Local energies for the quantum dimer model on a graph of ten sites and 13 bonds

The bonds ⟨ij⟩ are 1–2, 1–3, 2–4, 3–4, 3–5, 3–6, 4–7, 5–8, 6–7, 6–8, 6–9, 7–10, 9–10. The states are the coverings of all sites by disjoint bonds. Each way of re-pairing two dimers has amplitude −t, and adds v to the energy of the covering that allows it. Enclose the lowest eigenvalue E₀ for
  (a) t = 1; v = −4
  (b) t = 3; v = 2
  (c) t = 1; v = −2

Bounds are rounded outwards (lower ones down, upper ones up). Percentages come from the rounded numbers as printed.

(a) No off-diagonal element is positive, so by Perron–Frobenius some ground state is nonnegative and has every symmetry. Up to the site permutation (1 9)(2 10)(3 6)(4 7)(5 8), the amplitudes (with their weights) are ψ₁ on [1–2 3–4 5–8 6–7 9–10] (1), ψ₂ on [1–2 3–4 5–8 6–9 7–10] (2), ψ₃ on [1–2 3–5 4–7 6–8 9–10] (1), ψ₄ on [1–2 3–6 4–7 5–8 9–10] (1), ψ₅ on [1–3 2–4 5–8 6–9 7–10] (1). The weight w counts the configurations that share an amplitude. H is symmetric for the squared norm Σ wψ², and ⟨H⟩ = Σ wψ(Hψ)/Σ wψ². On the amplitudes, H acts as
  (Hψ)₁ = −12ψ₁ − 2ψ₂ − ψ₄
  (Hψ)₂ = −ψ₁ − 8ψ₂ − ψ₅
  (Hψ)₃ = −4ψ₃ − ψ₄
  (Hψ)₄ = −ψ₁ − ψ₃ − 8ψ₄
  (Hψ)₅ = −2ψ₂ − 8ψ₅
The row sums are −15, −10, −5, −10, −10, so E₀ ≥ −15 (Gershgorin).

For any positive ψ, the lowest level is a weighted average of the entry-by-entry ratios Hψ/ψ, as the overlap of ψ with that nonnegative ground state shows. So the least ratio is a lower bound (Barta), while ⟨H⟩ is an upper bound. ψ = (3, 1, 1, 1, 1) gives Hψ = (−39, −12, −5, −12, −10), with ratios −13, −12, −5, −12, −10. The least gives E₀ ≥ −13, and ⟨H⟩ = (−117 − 24 − 5 − 12 − 10)/(9 + 2 + 1 + 1 + 1) = −12.

ψ = (8, 2, 1, 2, 1) gives Hψ = (−102, −25, −6, −25, −12), with ratios −12.75, −12.5, −6, −12.5, −12. The least gives E₀ ≥ −51/4 = −12.75, and ⟨H⟩ = (−816 − 100 − 6 − 50 − 12)/(64 + 8 + 1 + 4 + 1) = −164/13 ≤ −12.6153.

ψ = (68, 16, 2, 15, 7) gives Hψ = (−863, −203, −23, −190, −88), with ratios of about −12.69, −12.69, −11.5, −12.67, −12.57. The least gives E₀ ≥ −863/68 ≥ −12.6912, and ⟨H⟩ = (−58684 − 6496 − 46 − 2850 − 616)/(4624 + 512 + 4 + 225 + 49) ≤ −12.6878.

Hence −12.6912 ≤ E₀ ≤ −12.6878, a gap of 0.49% of the trial energy's depth below the best unsymmetrized configuration (at −12). Numerically (uncertified) E₀ ≈ −12.68801, so the lower bound has 94% of the slack.

(b) Now
  (Hψ)₁ = 6ψ₁ − 6ψ₂ − 3ψ₄
  (Hψ)₂ = −3ψ₁ + 4ψ₂ − 3ψ₅
  (Hψ)₃ = 2ψ₃ − 3ψ₄
  (Hψ)₄ = −3ψ₁ − 3ψ₃ + 4ψ₄
  (Hψ)₅ = −6ψ₂ + 4ψ₅
The row sums are −3, −2, −1, −2, −2, so E₀ ≥ −3.

ψ = (5, 5, 3, 4, 5) gives Hψ = (−12, −10, −6, −8, −10), with ratios −2.4, −2, −2, −2, −2. The least gives E₀ ≥ −12/5 = −2.4, and ⟨H⟩ = (−60 − 100 − 18 − 32 − 50)/(25 + 50 + 9 + 16 + 25) = −2.08.

ψ = (20, 19, 12, 16, 19) gives Hψ = (−42, −41, −24, −32, −38), with ratios of about −2.1, −2.16, −2, −2, −2. The least gives E₀ ≥ −41/19 ≥ −2.1579, and ⟨H⟩ = (−840 − 1558 − 288 − 512 − 722)/(400 + 722 + 144 + 256 + 361) = −560/269 ≤ −2.0817.

ψ = (69, 66, 40, 54, 65) gives Hψ = (−144, −138, −82, −111, −136), with ratios of about −2.09, −2.09, −2.05, −2.06, −2.09. The least gives E₀ ≥ −136/65 ≥ −2.0924, and ⟨H⟩ = (−9936 − 18216 − 3280 − 5994 − 8840)/(4761 + 8712 + 1600 + 2916 + 4225) ≤ −2.0827.

Hence −2.0924 ≤ E₀ ≤ −2.0827, a gap of 0.24% of the trial energy's depth below the best unsymmetrized configuration (at 2). Numerically E₀ ≈ −2.08285, so the lower bound has 98% of the slack.

(c) Now
  (Hψ)₁ = −6ψ₁ − 2ψ₂ − ψ₄
  (Hψ)₂ = −ψ₁ − 4ψ₂ − ψ₅
  (Hψ)₃ = −2ψ₃ − ψ₄
  (Hψ)₄ = −ψ₁ − ψ₃ − 4ψ₄
  (Hψ)₅ = −2ψ₂ − 4ψ₅
The row sums are −9, −6, −3, −6, −6, so E₀ ≥ −9.

ψ = (2, 1, 1, 1, 1) gives Hψ = (−15, −7, −3, −7, −6), with ratios −7.5, −7, −3, −7, −6. The least gives E₀ ≥ −15/2 = −7.5, and ⟨H⟩ = (−30 − 14 − 3 − 7 − 6)/(4 + 2 + 1 + 1 + 1) = −20/3 ≤ −6.6666.

ψ = (17, 7, 2, 6, 5) gives Hψ = (−122, −50, −10, −43, −34), with ratios of about −7.18, −7.14, −5, −7.17, −6.8. The least gives E₀ ≥ −122/17 ≥ −7.1765, and ⟨H⟩ = (−2074 − 700 − 20 − 258 − 170)/(289 + 98 + 4 + 36 + 25) = −1611/226 ≤ −7.1283.

ψ = (70, 28, 5, 24, 18) gives Hψ = (−500, −200, −34, −171, −128), with ratios of about −7.14, −7.14, −6.8, −7.125, −7.11. The least gives E₀ ≥ −50/7 ≥ −7.1429, and ⟨H⟩ = (−35000 − 11200 − 170 − 4104 − 2304)/(4900 + 1568 + 25 + 576 + 324) ≤ −7.1389.

Hence −7.1429 ≤ E₀ ≤ −7.1389, a gap of 0.35% of the trial energy's depth below the best unsymmetrized configuration (at −6). Numerically E₀ ≈ −7.13902, so the lower bound has 97% of the slack.